Bounds on the magnetization curve of the spin-1/2 Heisenberg antiferromagnet on the bilayer anisotropic triangular lattice, J = (1, 2/3, 1/3)

Spins 1/2 sit on the infinite bilayer anisotropic triangular lattice. Its 2D cell has two sites (A1, A2), and A1(0,1) is A1 shifted by (0,1) cells. Each cell's seven bonds form three symmetry classes:
class 1, J₁ = 1: A1–A1(0,1), A1–A1(1,−1), A2–A2(0,1), A2–A2(1,−1) (in a layer, making separate nets)
class 2, J₂ = 2/3: A1–A1(1,0), A2–A2(1,0) (in a layer, making chains)
class 3, J₃ = 1/3: A1–A2 (rungs, making dimers)
H = Σ J Sᵢ·Sⱼ − h Σ Sᶻᵢ counts each bond once, with ħ = 1. Bound the ground-state energy per site e at every h ≥ 0, and the field h* at which all spins become polarized.

Decimal bounds and ranges are rounded outwards (lower ends down, upper ends up), the cone's coefficient of sin²θ up and its highest h down. Gaps and the trial energy's size come from the rounded bounds.

Let c₁, c₂, c₃ be the mean of ⟨S·S⟩ over each class, and m that of ⟨Sᶻ⟩. Then e = 2c₁ + (2/3)c₂ + (1/6)c₃ − hm. A piece with total spin T has Tᶻ ≤ T, so any rising line under its levels, plotted against T, is an operator inequality in Tᶻ. Averaged over the piece's symmetry copies, it holds for these means in any state. S₁, S₂, … are a piece's spins as listed, and a sum of spins shares its letter with its quantum number.

The bond A1–A1(0,1) has levels −3/4, 1/4 at T = 0, 1, so c₁ ≥ max[−3/4, 2m − 3/4].
The bond A1–A1(1,0) likewise gives c₂ ≥ max[−3/4, 2m − 3/4].
The bond A1–A2 likewise gives c₃ ≥ max[−3/4, 2m − 3/4].
(a) On the triangle {A1, A1(1,0), A1(0,1)}, T = S₁+S₂+S₃ gives S₁·S₂ + S₁·S₃ + S₂·S₃ = (1/2)T(T+1) − 9/8. Its lowest level for each T is −3/4, 3/4 at T = 1/2, 3/2, and Tᶻ averages to 3m. So
  2c₁ + c₂ ≥ max[−3/4, (9/2)m − 3/2].
(b) On the bow tie {A1, A1(0,1), A1(−1,1), A1(0,−1), A1(1,−1)}, K = S₂+S₃, L = S₄+S₅, M = K+L and T = S₁+M give 2S₁·M + S₄·S₅ + S₂·S₃ = T(T+1) − M(M+1) + (1/2)L(L+1) + (1/2)K(K+1) − 9/4. Its lowest level for each T is −5/2, −5/2, 5/2 at T = 1/2, 3/2, 5/2, and Tᶻ averages to 5m. So
  8c₁ + 2c₂ ≥ max[−5/2, 25m − 10].

Minimizing e under these, with c₁ ≤ 1/4, c₂ ≤ 1/4, c₃ ≤ 1/4 and |m| ≤ 1/2, gives a broken line:
h | optimal c₁, c₂, c₃ | optimal m | e ≥
0 to 1/3 | −1/4, −1/4, −3/4 | 0 | −19/24
1/3 to 11/6 | −1/4, −1/4, −5/12 | 1/6 | −53/72 − (1/6)h
11/6 to 14/3 | −23/68, 7/68, −23/68 | 7/34 | −271/408 − (7/34)h
above 14/3 | 1/4, 1/4, 1/4 | 1/2 | 17/24 − (1/2)h
As e is concave in h, and its slope is at least −1/2, only the corners need proof, each by a positive combination of the inequalities:
  h = 0: e = (1/6)c₃ + (1/3)(2c₁ + c₂) + (1/3)(4c₁ + c₂) ≥ −1/8 − 1/4 − 5/12 = −19/24
  h = 1/3: e = (1/6)(c₃ − 2m) + (1/3)(2c₁ + c₂) + (1/3)(4c₁ + c₂) ≥ −1/8 − 1/4 − 5/12 = −19/24
  h = 11/6: e = (1/6)(c₃ − 2m) + (1/6)(4c₁ + 2c₂ − 9m) + (1/3)(4c₁ + c₂) ≥ −1/8 − 1/2 − 5/12 = −25/24
  h = 14/3: e = (2/3)(c₁ − 2m) + (1/6)(c₃ − 2m) + (1/3)(4c₁ + 2c₂ − 9m) ≥ −1/2 − 1/8 − 1 = −13/8

Trial states give upper bounds. In the cone state the spins have azimuth 0° at A1, 180° at A2, advancing by 90° and 225° per cell along the axes, and one polar angle θ. So e ≤ −0.3952 sin²θ + (17/24) cos²θ − (1/2)h cos θ, which is least at cos θ ≈ 0.2265 h, up to 1.
State 1 has all spins up: c₁ = 1/4, c₂ = 1/4, c₃ = 1/4 and m = 1/2, so e ≤ 17/24 − (1/2)h.

The pieces are added one at a time below. Gaps are relative to 0.395, the size of the trial energy at h = 0. The last column is what the inequalities allow once e is at most the trial energy, before that is rounded.
h | e ≥ from bonds | with (a) | with (b) | e ≤ | gap | m over its saturated value
0 | −2.125 | −0.959 | −0.792 | −0.395 (cone) | 101% | ≤ 0.53
1 | −2.125 | −1.042 | −0.903 | −0.451 (cone) | 114% | ≤ 0.64
2 | −2.125 | −1.181 | −1.076 | −0.621 (cone) | 115% | ≤ 0.76
3 | −2.125 | −1.348 | −1.282 | −0.904 (cone) | 96% | 0.08 to 0.87
4 | −2.125 | −1.514 | −1.488 | −1.301 (cone) | 47% | 0.27 to 0.98

Above h = 14/3 the lower bound equals the polarized state's energy, so h* ≤ 14/3. The cone is lower than that state up to h = 4.414. So 4.414 ≤ h* ≤ 4.667.